Density-matrix bounds for NSO⁺ as N–S–O bends, (6e, 5o)

The model geometry is linear, with these bond lengths in Å: N–S 1.45; S–O 1.43. From there the angle N–S–O is set to θ = 120°, 135°, 150°, 165° and 180°. At each point H is the Coulomb Hamiltonian of 6 electrons in the 5 natural orbitals of a ¹A′ CASSCF/cc-pVDZ solution, with 12 inner orbitals (10 a′, 2 a″) kept full. This finite model is defined by its integrals in double precision, and its lower bounds say nothing about the continuum.

Orbitals at 165° (Cs labels; main atomic weights):
1 (a′): on N; N 2s 58%, N 2p 23%
2 (a″): π(N–S); N 2p 57%, S 3p 28%
3 (a′): mixed; N 2p 47%, S 3p 27%
4 (a′): in-plane π*(N–S); N 2p 48%, S 3p 28%
5 (a″): π*(N–S, S–O); S 3p 43%, N 2p 42%

E(θ) is H's lowest singlet eigenvalue, in millihartree (mEh) from −526.262 hartree. The correlation energy will mean its depth below the restricted Hartree–Fock solution of H that is reached from Φ, the closed-shell determinant of these orbitals with most weight in that state. How do the lower bounds hold up along this path, and do MP2 or coupled cluster fall below them?

Energy bounds are rounded outwards (lower ones down, upper ones up), and MP2, CCSD and CCSD(T) energies towards E. The bounds' gaps, and the percentages that follow, come from the printed numbers.

⟨H⟩ is linear in the one- and two-electron density matrices (the moments), so its minimum under conditions that every state obeys is a lower bound, here certified in interval arithmetic. The minimizing moments are called the optimum. With annihilators a, occupations n = a†a and their total N, ⟨B†B⟩ ≥ 0 for any linear combination B of monomials aa (D), a†a† (Q) or a†a (G). For aaa (T1) or a†aa (T2), the three-electron terms cancel in ⟨B†B + BB†⟩ ≥ 0. The moments are spin-invariant, and obey the sum rules ⟨X(N − 6)⟩ = ⟨XS_z⟩ = 0 for X = 1 or a†a.

Full CI gives the trial state Ψ (¹A′), which is numerically exact, so the gaps below are the lower bounds' own slack.
θ | natural occupations | weight of Φ | correlation energy | E ≤
120° | 1.99 1.89 1.85 0.16 0.11 | 0.87 | 97.2 | −81.818
135° | 1.99 1.90 1.86 0.15 0.10 | 0.88 | 107 | −100.809
150° | 1.99 1.91 1.87 0.13 0.10 | 0.89 | 109 | −107.975
165° | 1.99 1.91 1.89 0.11 0.09 | 0.90 | 106 | −107.085
180° | 1.99 1.92 1.92 0.09 0.09 | 0.92 | 99.7 | −102.102

Lower bounds, with each gap as a share of the correlation energy:
θ | DQ | DQG | DQG+T1 | DQG+T1+T2
120° | −377 (304%) | −89.22 (7.6%) | −86.02 (4.3%) | −83.068 (1.3%)
135° | −393 (273%) | −107.71 (6.4%) | −104.72 (3.7%) | −101.957 (1.1%)
150° | −391 (260%) | −114.21 (5.7%) | −111.57 (3.3%) | −109.109 (1.0%)
165° | −378 (256%) | −112.55 (5.2%) | −110.38 (3.1%) | −108.208 (1.1%)
180° | −362 (261%) | −106.31 (4.2%) | −105.13 (3.0%) | −103.265 (1.2%)
mean seconds | 0.03 | 0.05 | 0.06 | 0.2

Next is the DQG optimum, uncertified. An eigenvalue is the least value of a condition's mean square over B with coefficients of norm 1 (– if above −10⁻⁵).
θ | DQG gap | largest difference from Ψ's occupations | T1 eigenvalue | T2 eigenvalue | gap closed by T1
120° | 7.402 | 0.018 | −0.015 | −0.021 | 43%
135° | 6.901 | 0.016 | −0.012 | −0.018 | 43%
150° | 6.235 | 0.014 | −0.0090 | −0.014 | 42%
165° | 5.465 | 0.013 | −0.0065 | −0.011 | 40%
180° | 4.208 | 0.0091 | −0.0065 | −0.0090 | 28%

At 120°, where the DQG gap is largest in mEh, Ψ has the leading weights |22200⟩ 0.875, |22020⟩ 0.045, |21111⟩ 0.039 (digits are occupations of that point's natural orbitals, in order). The DQG optimum violates T2, for example on orbitals 2 [mixed π], 3 [mixed], 4 [in-plane π*(N–S)] and 5 [π*(N–S, S–O)]. Take B₁ = a†₄↓a₅↑a₃↑ and B₂ = a†₃↓a₃↑a₂↑ (braces are anticommutators).
rounded mean of | Ψ | DQG
{B₁†, B₁} = n₃↑(1−n₄↓)n₅↑ + (1−n₃↑)n₄↓(1−n₅↑) = n₄↓ − n₃↑n₄↓ + n₃↑n₅↑ − n₄↓n₅↑ | 0.071 | 0.084
{B₂†, B₂} = n₂↑n₃↑(1−n₃↓) + (1−n₂↑)(1−n₃↑)n₃↓ | 0.008 | 0.002
{B₁†, B₂} = −[n₃↑ + (1−n₃↑)]a†₃↓a†₅↑a₄↓a₂↑ = −a†₃↓a†₅↑a₄↓a₂↑ | −0.021 | −0.030
In the last column the cross term's size exceeds the Cauchy–Schwarz limit √(0.084×0.002) = 0.013. For B = B₁ + 2B₂, ⟨B†B + BB†⟩ = 0.084 + 4×0.002 − 4×0.030 = −0.028, against 0.019 in Ψ. Alone, this 2×2 block gives E ≥ −88.21, closing 14% of the gap.

That optimum also violates T1, for example on orbitals 2 [mixed π], 3 [mixed], 4 [in-plane π*(N–S)] and 5 [π*(N–S, S–O)]. Take B₁ = a₄↓a₄↑a₂↑ and B₂ = a₅↑a₄↑a₃↓.
rounded mean of | Ψ | DQG
{B₁†, B₁} = n₂↑n₄↑n₄↓ + (1−n₂↑)(1−n₄↑)(1−n₄↓) = 1 − n₂↑ − n₄↑ − n₄↓ + n₂↑n₄↑ + n₂↑n₄↓ + n₄↑n₄↓ | 0.074 | 0.087
{B₂†, B₂} = n₃↓n₄↑n₅↑ + (1−n₃↓)(1−n₄↑)(1−n₅↑) | 0.008 | 0.004
{B₁†, B₂} = [n₄↑ + (1−n₄↑)]a†₂↑a†₄↓a₅↑a₃↓ = a†₂↑a†₄↓a₅↑a₃↓ | 0.021 | 0.030
In the last column the cross term's size exceeds the Cauchy–Schwarz limit √(0.087×0.004) = 0.019. For B = B₁ − 3B₂, ⟨B†B + BB†⟩ = 0.087 + 9×0.004 − 6×0.030 = −0.057, against 0.020 in Ψ. Alone, this 2×2 block gives E ≥ −88.71, closing 6.9% of the gap.

At 165°, Ψ has the leading weights |22200⟩ 0.904, |22020⟩ 0.032, |21111⟩ 0.030. The DQG optimum violates T2, for example on orbitals 2 [π(N–S)], 3 [mixed], 4 [in-plane π*(N–S)] and 5 [π*(N–S, S–O)]. Take B₁ = a†₂↓a₅↑a₃↑ and B₂ = a†₅↓a₅↑a₄↑.
rounded mean of | Ψ | DQG
{B₁†, B₁} = (1−n₂↓)n₃↑n₅↑ + n₂↓(1−n₃↑)(1−n₅↑) = n₂↓ − n₂↓n₃↑ − n₂↓n₅↑ + n₃↑n₅↑ | 0.0556 | 0.0638
{B₂†, B₂} = n₄↑n₅↑(1−n₅↓) + (1−n₄↑)(1−n₅↑)n₅↓ | 0.0066 | 0.0048
{B₁†, B₂} = [n₅↑ + (1−n₅↑)]a†₃↑a†₅↓a₄↑a₂↓ = a†₃↑a†₅↓a₄↑a₂↓ | 0.0185 | 0.0224
In the last column the cross term's size exceeds the Cauchy–Schwarz limit √(0.0638×0.0048) = 0.0175. For B = B₁ − 3B₂, ⟨B†B + BB†⟩ = 0.0638 + 9×0.0048 − 6×0.0224 = −0.0274, against 0.0040 in Ψ. Alone, this 2×2 block gives E ≥ −112.13, closing 7.7% of the gap.

That optimum also violates T1, for example on orbitals 1 [on N], 2 [π(N–S)], 3 [mixed], 4 [in-plane π*(N–S)] and 5 [π*(N–S, S–O)]. Take B₁ = a₃↑a₁↓a₁↑, B₂ = a₅↑a₄↑a₂↓ and B₃ = a₄↓a₄↑a₃↑, with {B₁†, B₂} = 0.
rounded mean of | Ψ | DQG
{B₁†, B₁} = n₁↑n₁↓n₃↑ + (1−n₁↑)(1−n₁↓)(1−n₃↑) = 1 − n₁↑ − n₁↓ − n₃↑ + n₁↑n₁↓ + n₁↑n₃↑ + n₁↓n₃↑ | 0.9425 | 0.9381
{B₂†, B₂} = n₂↓n₄↑n₅↑ + (1−n₂↓)(1−n₄↑)(1−n₅↑) | 0.0067 | 0.0071
{B₃†, B₃} = n₃↑n₄↑n₄↓ + (1−n₃↑)(1−n₄↑)(1−n₄↓) | 0.0042 | 0.0024
{B₁†, B₃} = [n₃↑ + (1−n₃↑)]a†₁↑a†₁↓a₄↓a₄↑ = a†₁↑a†₁↓a₄↓a₄↑ | −0.0466 | −0.0533
{B₂†, B₃} = [n₄↑ + (1−n₄↑)]a†₂↓a†₅↑a₄↓a₃↑ = a†₂↓a†₅↑a₄↓a₃↑ | −0.0027 | −0.0037
For B = B₁ + 5B₂ + 12B₃, the last column gives ⟨B†B + BB†⟩ = 0.9381 + 25×0.0071 + 144×0.0024 − 24×0.0533 − 120×0.0037 = −0.2620, against 0.2724 in Ψ. Alone, this 3×3 block gives E ≥ −112.51, closing 0.7% of the gap.

At 180°, Ψ has the leading weights |22200⟩ 0.916, |21111⟩ 0.029, |22020⟩ 0.022. The DQG optimum violates T2, for example on orbitals 2, 3 [π(N–S)] and 4, 5 [π*(N–S, S–O)]. Take B₁ = a†₂↓a₅↑a₃↑ and B₂ = a†₅↓a₅↑a₄↑.
rounded mean of | Ψ | DQG
{B₁†, B₁} = (1−n₂↓)n₃↑n₅↑ + n₂↓(1−n₃↑)(1−n₅↑) = n₂↓ − n₂↓n₃↑ − n₂↓n₅↑ + n₃↑n₅↑ | 0.0447 | 0.0511
{B₂†, B₂} = n₄↑n₅↑(1−n₅↓) + (1−n₄↑)(1−n₅↑)n₅↓ | 0.0079 | 0.0065
{B₁†, B₂} = [n₅↑ + (1−n₅↑)]a†₃↑a†₅↓a₄↑a₂↓ = a†₃↑a†₅↓a₄↑a₂↓ | −0.0187 | −0.0220
In the last column the cross term's size exceeds the Cauchy–Schwarz limit √(0.0511×0.0065) = 0.0182. For B = B₁ + 2B₂, ⟨B†B + BB†⟩ = 0.0511 + 4×0.0065 − 4×0.0220 = −0.0109, against 0.0015 in Ψ. Alone, this 2×2 block, the better of two tried, gives E ≥ −106.10, closing 5.0% of the gap.

MP2, CCSD (iterated from the CISD amplitudes) and CCSD(T) are floating-point values for the same H, on the restricted Hartree–Fock solution that Φ relaxes to.
θ | HOMO–LUMO gap (hartree) | MP2 | CCSD | CCSD(T)
120° | 0.50 | −41.2 | −76.2 | −80.26
135° | 0.52 | −70.9 | −96.6 | −99.22
150° | 0.56 | −88.0 | −105.1 | −106.17
165° | 0.60 | −92.3 | −104.9 | −105.33
180° | 0.66 | −90.5 | −100.1 | −100.51
All the values shown lie above the upper bounds, and so above E.

One point's lower bound and another's upper bound enclose E(180°) − E(150°), which the trial energies put at 5.873.
conditions | at least | at most | width over that
DQG | −106.31 − (−107.975) = 1.665 | −102.102 − (−114.21) = 12.108 | 178%
DQG+T1 | −105.13 − (−107.975) = 2.845 | −102.102 − (−111.57) = 9.468 | 113%
DQG+T1+T2 | −103.265 − (−107.975) = 4.71 | −102.102 − (−109.109) = 7.007 | 39%
Even the last rung cannot show that 150° is lower than 165°.